The 3pπ level of CH⁶⁺ at R = 1.5 bohr

An electron in ℝ³ has H = −½Δ − 6/r_A − 1/r_B in atomic units, with A and B fixed 1.5 apart. In ξ = (r_A+r_B)/1.5 and η = (r_B−r_A)/1.5, 3pπ has axial angular momentum m = 1, one node in ξ and no node in η. We enclose the 3pπ eigenvalue E.

Bounds are rounded outwards (lower ones down, upper ones up). Gaps and percentages come from the printed numbers, unless stated otherwise.

At R = 0 the level is the 3p state of charge 7, at −49/18. At large R, 3pπ becomes A's n = 3 parabolic state with n₁ = 1, n₂ = 0, at −2.

With E = −(8/9)p², 2r_Ar_B(H−E) splits into
X = −∂(ξ²−1)∂ + 1/(ξ²−1) + p²(ξ²−1) − 10.5ξ on ξ > 1 and Y = −∂(1−η²)∂ + 1/(1−η²) + p²(1−η²) − 7.5η on |η| < 1.
Let α be X's second eigenvalue, and β Y's lowest. Both grow with p, and they cancel at the p of 3pπ. So any p and λ with α ≥ λ ≥ −β prove E ≥ −(8/9)p², and the reverse inequalities prove the reverse.

For a lower bound take p = 1.655 and λ = −1.4, and put ν = 10.5/2p = 1050/331 and x = 3.31(ξ−1). Expand in Laguerre functions, f = √x e^(−x/2) Σ cₖLₖ⁽¹⁾(x), whose squared norms go as the binomials C(k+1,1). X is the diagonal 6.62(k+1) − ν(ν−1) − 10.5, plus D†D with D = x d/dx + x/2 − 719/331, minus 1.655/(x+6.62). D†D is a sum of squares that link neighbouring k. The last term is −1/4 plus more squares, since f²x/(x+6.62) is the minimum of (f−d)² + xd²/6.62 over a second series d with coefficients dₖ. Dropping the squares that reach k ≥ 3 can only lower X + 1.4. It leaves a diagonal tail ≥ 10.2 and this form, exact in the proof and rounded here:
−9.621c₀² − 6.001c₁² + 10.86c₂² + (1.672c₀ + 2c₁)² + 2(0.6722c₁ + 3c₂)² + 0.25(c₀ − d₀)² + 0.5(c₁ − d₁)² + 0.75(c₂ − d₂)² + 0.07553(d₀ − d₁)² + 0.2266(d₁ − d₂)².
Gaussian elimination, here and below on the exact form, gives the pivots 0.326 (d₀), −6.77 (c₀), 0.785 (d₁), 0.699 (c₁), 0.878 (d₂), 6.33 (c₂). Each negative one counts an eigenvalue under λ, and with one negative pivot, α ≥ −1.4.

On series Σ (2l+1)uₗPₗ⁽¹⁾(η) of associated Legendre functions, Y − 1.4 has the form Σ C(l+1,2)[(2l+1)(l²+l−8.9)uₗ² + 7.5(l+2)(uₗ−uₗ₊₁)² + 2.739025(l+2)(l+3)(uₗ−uₗ₊₂)²/(2l+3)]. Dropping the squares that reach l ≥ 5 leaves a tail ≥ 21.1 and this symmetric 4×4 band matrix:
l | diagonal | to l+1 | to l+2 | pivot
1 | 8.374 | −22.5 | −6.574 | 8.37
2 | 92.48 | −90 | −23.48 | 32.0
3 | 451.8 | −225 | – | 84.6
4 | 1247 | – | – | 138
With no negative pivot, β ≥ 1.4 and E ≥ −(8/9)(1.655)² ≥ −2.435.

For an upper bound keep every square, but set the coefficients with k ≥ 3 or l ≥ 5 to zero, which can only raise α and β. At p = 1.64, λ = −1.55 and ν = 525/164, X + 1.55 gives
−9.687c₀² − 6.253c₁² + 10.30c₂² + (1.701c₀ + 2c₁)² + 2(0.7012c₁ + 3c₂)² + 3(−0.2988c₂)² + 0.25(c₀ − d₀)² + 0.5(c₁ − d₁)² + 0.75(c₂ − d₂)² + 0.07622(d₀ − d₁)² + 0.2287(d₁ − d₂)² + 0.4573d₂²,
with pivots 0.326 (d₀), −6.73 (c₀), 0.788 (d₁), 0.593 (c₁), 1.33 (d₂), −0.602 (c₂), so α < −1.55. Y − 1.55 gives Σ C(l+1,2)[(2l+1)(l²+l−9.05)uₗ² + 7.5(l+2)(uₗ−uₗ₊₁)² + 2.6896(l+2)(l+3)(uₗ−uₗ₊₂)²/(2l+3)], which is about −417 at (u₁, u₂, u₃, u₄) = (50, 17, 4, 1). So β < 1.55 and E < −2.390.

Keeping N Laguerre and L Legendre terms, and tuning p, gives these bounds on E. The spreads are the distances between the two bounds on α, and on β, at the true p.
N | L | α spread | β spread | lower | upper | gap/(−E) | time
0 | 0 | – | – | −4.99 | none | – | 7 ms
3 | 2 | 0.003 | 5 | −3.33 | −2.30 | 43% | 9 ms
3 | 4 | 0.003 | 0.1 | −2.421 | −2.399 | 0.92% | 8 ms
3 | 6 | 0.003 | 0.0002 | −2.40089 | −2.40036 | 0.022% | 10 ms
4 | 6 | 0.0001 | 0.0002 | −2.400636 | −2.400579 | 0.0024% | 9 ms
5 | 8 | 7×10⁻⁶ | 1×10⁻⁷ | −2.4005891 | −2.4005878 | 5.4×10⁻⁵% | 9 ms
6 | 8 | 6×10⁻⁷ | 1×10⁻⁷ | −2.40058846 | −2.40058832 | 5.8×10⁻⁶% | 10 ms
The first row, with no squares, solves 8p + 5.25/p − 27.5625/p² = 16.25. With long cuts but one whole group of squares omitted, the bound is −3.35 without 7.5(1−η) (40% too low), −2.89 without D†D (20% too low), −2.77 without p²(1−η²) (15% too low) and −2.414 without the differences of the dₖ (0.56% too low).

Uncertified, the eigenfunctions of X and Y for 3pπ have ⟨ξ⟩ = 2.127, ⟨ξ²⟩ = 5.520, ⟨η⟩ = 0.546 and ⟨η²⟩ = 0.388. So ⟨1/r_A⟩ = (4/3)(2.127 + 0.546)/(5.520 − 0.388) = 0.694, ⟨1/r_B⟩ = (4/3)(2.127 − 0.546)/(5.520 − 0.388) = 0.411. Their unrounded values give ⟨−½Δ⟩ = 2.18 and, by the virial theorem, dE/dR = 0.15.

Changing the number of η nodes from 0, cuts that reach a gap of 0.01% before rounding give:
level | ξ, η nodes | p | N | L | E
3pπ | 1, 0 | 1.6 | 4 | 6 | [−2.4007, −2.4005]
4dπ | 1, 1 | 1.3 | 4 | 6 | [−1.5025, −1.5022]
5fπ | 1, 2 | 1.1 | 5 | 7 | [−0.99945, −0.99943]
6gπ | 1, 3 | 0.88 | 6 | 7 | [−0.68827, −0.68821]
7hπ | 1, 4 | 0.75 | 7 | 8 | [−0.50276, −0.50274]